Elementary eigenfunctions of PH¹⁵⁺ at E = −2

An electron in ℝ³ has H = −½Δ − 15/r_A − 1/r_B in atomic units, with A and B fixed R apart. In ξ = (r_A+r_B)/R and η = (r_B−r_A)/R, some eigenfunctions are an exponential times a polynomial. At which distances does that happen for axial angular momentum 3 and energy −2? Which levels are these, and what bounds follow at other R?

Bounds are rounded outwards (lower ones down, upper ones up). Slacks come from the printed bounds.

Put p = R and ψ = (x+iy)³f(ξ)g(η), with AB along z. Then 2r_Ar_B(H + 2) acts on fg as X + Y, where
X = −(ξ²−1)∂² − 8ξ∂ + p²(ξ²−1) − 16pξ and Y = −(1−η²)∂² + 8η∂ + p²(1−η²) − 14pη,
the last coefficients being R times the charges' sum 16 and difference 14. A solution needs Xf = αf and Yg = −αg. With s = ξ − 1, X acts as follows on the powers of s that multiply e^(−ps):
1 → −8p − 8ps,
s → −8 + (−4p − 8)s − 6ps²,
s² → −20s − 18s² − 4ps³,
s³ → −36s² + (4p − 30)s³ − 2ps⁴,
s⁴ → −56s³ + (8p − 44)s⁴.
So it keeps polynomials of degree 4. In w = −η − 1, −Y has the same form, and keeps those of degree 3:
1 → −6p − 6pw,
w → −8 + (−2p − 8)w − 4pw²,
w² → −20w + (2p − 18)w² − 2pw³,
w³ → −36w² + (6p − 30)w³.

The leading minors of α minus the first tridiagonal matrix are
α + 8p,
α² + 12pα + 8α + 32p²,
α³ + 12pα² + 26α² + 32p²α + 96pα + 144α − 384p²,
α⁴ + 8pα³ + 56α³ − 16p²α² + 208pα² + 924α² − 128p³α − 1536p²α + 1152pα + 4320α − 3072p³ − 11520p²,
α⁵ + 100α⁴ − 80p²α³ + 3388α³ − 5248p²α² + 44976α² + 1024p⁴α − 99072p²α + 190080α + 24576p⁴ − 506880p².
The leading minors of α minus the second tridiagonal matrix are
α + 6p,
α² + 8pα + 8α + 12p²,
α³ + 6pα² + 26α² − 4p²α + 48pα + 144α − 24p³ − 264p²,
α⁴ + 56α³ − 40p²α² + 924α² − 1248p²α + 4320α + 144p⁴ − 7920p².
Eliminating α, the two determinants share a root, for p ≠ 0, exactly when 49p¹² + 465p¹⁰ − 462p⁸ − 27154p⁶ − 65895p⁴ + 21825p² + 29700 = 0. That has 2 positive roots. The zeros of f on ξ > 1 and of g on |η| < 1 then say which level it is, by Sturm's theorem, and it is named after its united-atom limit.

p ≈ 0.8540, R₀ in [0.85403, 0.85404], α ≈ −18.52: f ≈ (ξ+0.51)(ξ−0.12)(ξ−5.56)(ξ−9.75)e^(−pξ) has 2 nodes and g ≈ (η+7.07)(η+0.14)(η−0.49)e^(pη) has 2 nodes, so this is 8hφ.
p ≈ 2.642, R₀ in [2.6415, 2.6416], α ≈ −35.32: f ≈ (ξ+0.76)(ξ+0.42)(ξ−0.07)(ξ−2.76)e^(−pξ) has one node and g ≈ (η+0.12)(η−0.39)(η−0.74)e^(pη) has 3 nodes, so this is 8iφ.

By the virial theorem the product RE falls along a level as R grows. So (−2)R₀/R is a lower bound at every R < R₀, and an upper bound at every R > R₀. Here it is beside enclosures from long Laguerre and Legendre series with proved tails, the slack being its distance from their nearer end:
level | R | bound | enclosure | slack/(−E)
8hφ | 0.8 | E ≥ −2.136 | [−2.001, −2.000] | 6.7%
8hφ | 0.9 | E ≤ −1.897 | [−2.000, −1.999] | 5.1%
8iφ | 2.5 | E ≥ −2.114 | [−2.002, −2.001] | 5.6%
8iφ | 2.8 | E ≤ −1.886 | [−1.999, −1.998] | 5.6%